Glauber dynamics of the Ising ferromagnet on the martini lattice

Every site of the martini lattice, a honeycomb with every second site replaced by a triangle (each triangle site has 2 triangle bonds and 1 linking bond; each lone site has 3 linking bonds) has a spin + or −. A configuration's weight has a factor 5/2 per triangle bond with equal spins and 6/5 per linking bond with equal spins. At rate 1 each site is redrawn given the rest. Bound the generator's least nonzero decay rate Δ, for all large periodic systems whose sides are multiples of 6 cells.

All bounds and ranges are rounded outwards (lower limits down, upper ones up). The percentage width comes from the printed bounds.

Dobrushin's bound. A one-site difference between two coupled copies heals at rate 1. It spreads to a neighbour no faster than its influence, the total variation by which it changes that neighbour's law. So Δ ≥ 1 − Σ influence. Throughout, outside neighbours are treated as independent, even if shared or adjacent, which only adds cases. A site's law, as one neighbour (the partner) changes, with one row for each value of its odds:
other neighbours | odds +:− without the partner | P(+) if the partner is +, − | influence
triangle site, triangle bond:
triangle +, linking + | 3:1 | 15/17, 6/11 | 63/187
triangle +, linking − | 25:12 | 125/149, 5/11 | 630/1639
triangle −, linking + | 12:25 | 6/11, 24/149 | 630/1639
triangle −, linking − | 1:3 | 5/11, 2/17 | 63/187
triangle site, linking bond:
triangle ++ | 25:4 | 15/17, 125/149 | 110/2533
triangle +− | 1:1 | 6/11, 5/11 | 1/11
triangle −− | 4:25 | 24/149, 2/17 | 110/2533
lone site, linking bond:
linking ++ | 36:25 | 216/341, 6/11 | 30/341
linking +− | 1:1 | 6/11, 5/11 | 1/11
linking −− | 25:36 | 5/11, 125/341 | 30/341
With the largest influences rounded up, weighting triangle and lone sites 5:2 multiplies each term by the neighbour's weight over the site's, and 1 − max(2·0.3844 + (2/5)·1/11, (15/2)·1/11) gives Δ ≥ 0.194.

Pairs. Minus the generator is a sum H of projectors hₓ = 1 − (conditional average over site x), which commute unless adjacent, so H² ≥ H + Σ{h,h′} over bonds. Also {h,h′} ≥ −c(th + h′/t) for any t > 0, with c the two sites' maximal correlation given the rest. The largest distinct values:
bond | their odds without each other | joint weights | c²
triangle | 25:12, 25:12 | [[625,120], [120,144]] | 75600²/(745·264·745·264) = 0.1477
linking | 1:1, 1:1 | [[6,5], [5,6]] | 11²/(11·11·11·11) = 1/121
So the largest c on each bond equals the largest influence, and this gains nothing on Dobrushin.

The coefficient of h may depend on the other sites, which h leaves alone. An exact check shows {h,h′} + ah + a′h′ ≥ 0 with these a, listed by the site's odds without its partner, for partner +, −:
triangle site, triangle bond: 3:1 → 0.35, 0.34; 25:12 → 0.39, 0.39; 12:25 → 0.39, 0.39; 1:3 → 0.34, 0.35
lone site, linking bond: 36:25 → 0.26, 0.25; 1:1 → 0.26, 0.26; 25:36 → 0.25, 0.26
triangle site, linking bond: 25:4 → 0.07, −0.01; 1:1 → 0.04, 0.04; 4:25 → −0.01, 0.07
Over its bonds, a site's a add up, for example, to 2·0.35 + 0.07 = 0.77 amid triangle ++, linking + (triangle); 0.34 + 0.39 + 0.04 = 0.77 amid triangle +−, linking + (triangle); 2·0.39 − 0.01 = 0.77 amid triangle ++, linking − (triangle); 0.39 + 0.34 + 0.04 = 0.77 amid triangle +−, linking − (triangle); 2·0.39 − 0.01 = 0.77 amid triangle −−, linking + (triangle); 2·0.35 + 0.07 = 0.77 amid triangle −−, linking − (triangle); 0.25 + 2·0.26 = 0.77 amid linking ++− (lone); 3·0.26 = 0.78 amid linking −−− (lone). The largest possible sum is 0.78, so Δ ≥ 0.22.

Clusters. A semidefinite program shares the products in H² among the bonds and the connected sets of k sites, so that each set's Σb{h,h′} + Σah is ≥ 0 for every boundary. Then Δ ≥ 1 − Σa, summed over the sets that contain a site.
k | shapes | boundary cases | Δ ≥ (each a constant) | Δ ≥ (each a depends on the neighbours) | unknowns in the latter | seconds
2 | 2 | 19 | 0.200 | 0.247 | 20 | 0.03
3 | 3 | 59 | 0.2515 | 0.2584 | 66 | 0.1
4 | 4 | 107 | 0.2590 | 0.2594 | 110 | 1
5 | 5 | 241 | 0.2593 | 0.2595 | 190 | 18
Without the positive products of non-neighbours, k = 5 gives 0.2585.

Upper bound. Δ ≤ ⟨H²⟩/⟨H⟩ for any test function. Take Σεₓuₓ, with u = 1, −1 on +, − and ε of one sign, of size 4:1 on triangle and lone sites. With dₓ = hₓuₓ, the ratio is 1 + 2Σ_bonds Re(ε*ε′)⟨dd′⟩/Σ_sites |ε|²⟨d²⟩. Each average lies between its extremes over all boundary conditions of a surrounding patch:
patch | ⟨d²⟩ triangle | ⟨d²⟩ lone | ⟨dd′⟩ triangle | ⟨dd′⟩ linking | Δ ≤
6 sites (0.01 s) | 0.584 to 0.587 | 0.964 to 0.985 | −0.212 to −0.21 | −0.053 to −0.0516 | 0.2662
10 sites (0.02 s) | 0.5855 to 0.586 | 0.9751 to 0.9758 | −0.211 to −0.2107 | −0.0525 to −0.0523 | 0.2619
14 sites (0.04 s) | 0.5856 to 0.5858 | 0.9755 to 0.9757 | −0.21095 to −0.21085 | −0.0524 to −0.05236 | 0.2611
20 sites (2 s) | 0.58572 to 0.58576 | 0.97559 to 0.97562 | −0.21092 to −0.21089 | −0.052387 to −0.05238 | 0.2609
Per cell, the last is 1 + (−96·0.21089 − 24·0.05238)/(48·0.58576 + 0.97562). So 0.2595 ≤ Δ ≤ 0.2609, a width of 0.54% of the upper bound.